A moment hierarchy for Cr₈Fe as a ring of 9

Sites 1…8 are Cr³⁺ (s = 3/2); site 9 is Fe²⁺ (s = 2). H = Σ J Sᵢ·Sⱼ over 9 bonds (model values, cm⁻¹):
J = 12 on 1–2, 2–3, 3–4, 4–5, 5–6, 6–7, 7–8
J = 6 on 1–9, 8–9
It has 327,680 states and 2 site symmetries. Enclose its ground-state energy E₀.

Bounds are rounded outwards (lower ones down, upper ones up). Gaps and percentages come from the printed bounds.

Luttinger–Tisza. As a matrix, J + diag(μ) ⪰ 0 for μ = 18.2 on {1,8}, 22.9 on {2…7} and 8.4 on {9}. Then H + ½Σ μSᵢ² is a sum of squares, and E₀ ≥ −½Σ μ s(s+1) = −½(2×18.2×3.75 + 6×22.9×3.75 + 8.4×6) ≥ −351.08. With s² instead, unentangled states have ⟨H⟩ ≥ −212.33.

Or split H into solvable pieces and their symmetry images, and add up the minima. S(A) sums the spins on the sites A:
  6 S₁·S(2,9) ≥ −6×(3/2)×(7/2 + 1) = −40.5; likewise S₈·S(7,9)
  6 S₂·S(1,3) ≥ −6×(3/2)×(3 + 1) = −36; likewise S₇·S(6,8)
  6 S₃·S(2,4) ≥ −6×(3/2)×(3 + 1) = −36; likewise S₆·S(5,7)
  6 S₄·S(3,5) ≥ −6×(3/2)×(3 + 1) = −36; likewise S₅·S(4,6)
Pairs in several pieces get their full J: 2×6 = 12 on 1–2, 2–3, 3–4, 4–5 (and pairs equivalent by symmetry). So E₀ ≥ −2×40.5 − 2×36 − 2×36 − 2×36 = −297. Luttinger–Tisza's optimum would make 6 S₃·S(2,4) ≈ −42.9, below its minimum.

From above, couple spins of sizes a and b to c (a ⊗ b → c), step by step. In a coupled state Sᵢ acts as gᵢS(A) (projection theorem), with g = 1 at first. Joining A to B adds the energy K times the product S(A)·S(B), where K = Σ J gᵢgⱼ over the bonds between them:
  Align S(1,3) to 3: g = 1/2.
  Align S(6,8) to 3: g = 1/2.
  S(1,3) with S₂, 3 ⊗ 3/2 → 3/2: product (3.75 − 12 − 3.75)/2 = −6, K = 2×12×(1/2) = 12, energy −72; g scales by (12 − 6)/3.75 = 8/5 and −3/5.
  S(6,8) with S₇, 3 ⊗ 3/2 → 3/2: product (3.75 − 12 − 3.75)/2 = −6, K = 2×12×(1/2) = 12, energy −72; g scales by (12 − 6)/3.75 = 8/5 and −3/5.
  S₄ with S(6,7,8), 3/2 ⊗ 3/2 → 3: product (12 − 3.75 − 3.75)/2 = 2.25, K = 0, energy 0; g scales by 1/2 and 1/2.
  S(4,6,7,8) with S₅, 3 ⊗ 3/2 → 3/2: product (3.75 − 12 − 3.75)/2 = −6, K = 12×(1/2) + 12×(2/5) = 10.8, energy −64.8; g scales by (12 − 6)/3.75 = 8/5 and −3/5.
  S(1,2,3) with S(4…8), 3/2 ⊗ 3/2 → 1: product (2 − 3.75 − 3.75)/2 = −2.75, K = 12×(4/5)×(4/5) = 7.68, energy −21.12; g scales by 1/2 and 1/2.
  S(1…8) with S₉, 1 ⊗ 2 → 1: product (2 − 2 − 6)/2 = −3, K = 6×(2/5) + 6×(8/25) = 4.32, energy −12.96.
So E₀ ≤ −2×72 − 64.8 − 21.12 − 12.96 = −242.88, with S = 1.

Matrix-product states of spin 0 keeping 10, 30 and 50 multiplets (0.9 s) certify E₀ ≤ −273.43, −273.47 and −273.47. From below, minimize ⟨H⟩ over moments that obey ⟨O†O⟩ ≥ 0 for O in a growing span of operators, and two commutator conditions that any ground state meets. Quadratics are Sᵢ·Sⱼ, Sᵢ×Sⱼ and the symmetric traceless tensors SᵢᵃSⱼᵇ (also with i = j). Gaps are relative to the best trial energy, −273.47:
  the identity and the 9 spins, which is Luttinger–Tisza with the best μ (20 moments, <0.1 s): E₀ ≥ −350.33, gap 28%
  + quadratics on the 9 bonds (122 moments, <0.1 s): E₀ ≥ −282.12, gap 3.2%
  + quadratics on 18 pairs within distance 2 (262 moments, 0.2 s): E₀ ≥ −280.80, gap 2.7%
  + quadratics on all 36 pairs (366 moments, 0.5 s): E₀ ≥ −277.16, gap 1.3%
  + ⟨[H, Sᵢ·Sⱼ×Sₖ]⟩ = 0 (366 moments, 0.5 s): E₀ ≥ −276.99, gap 1.3%
  + ⟨[O†, [H, O]]⟩ ≥ 0 (366 moments, 2 s): E₀ ≥ −276.74, gap 1.2%
  + Sᵢ(Sⱼ·Sₖ) and Sᵢ·Sⱼ×Sₖ on connected sites (802 moments, 3 s): E₀ ≥ −275.39, gap 0.70%
So −30.599 ≤ E₀/9 ≤ −30.385. Entanglement gains at least −212.33 + 273.47 = 61.14 cm⁻¹, and the enclosure's width, 1.92, is 3.1% of that.

The quadratics gain 73.17 in reaching −277.16. That bound falls to −281.77 (6% of the gain lost) without Sᵢ·Sⱼ, falls to −322.69 (62% of the gain lost) without Sᵢ×Sⱼ and falls to −277.29 (under 1% of the gain lost) without the tensors.

Uncertified mean ⟨Sᵢ·Sⱼ⟩ in the last relaxation (trial state in brackets), for 16 of the 36 pairs:
  distance 1: −2.81 (−2.67) on 2 pairs like 1–2, −3.40 (−3.54) on 2 pairs like 1–9, −2.80 (−2.94) on 2 pairs like 2–3, −2.74 (−2.53) on 2 pairs like 3–4, −2.83 (−2.98) on 4–5
  distance 2: 1.67 (1.70) on 2 pairs like 1–3, 1.33 (1.41) on 1–8
  distance 3: −1.04 (−0.86) on 2 pairs like 1–4
  distance 4: 0.46 (0.54) on 2 pairs like 1–5
The pieces' gap of 8.6% arises as the trial state's unrounded correlations give 6 S₁·S(2,9) ≈ −37.3 against −40.5, 6 S₂·S(1,3) ≈ −33.6 against −36, 6 S₃·S(2,4) ≈ −32.8 against −36 and 6 S₄·S(3,5) ≈ −33.1 against −36.

With ⟨H⟩ at most the trial energy, quadratics and commutators certify that in any ground state ⟨Sᵢ·Sⱼ⟩, averaged over the 2 pairs like 3–4, is in [−3.06, −2.33], below the unentangled limit −2.25. Likewise S(S+1) ≤ 2.9, so the total spin is at most 1.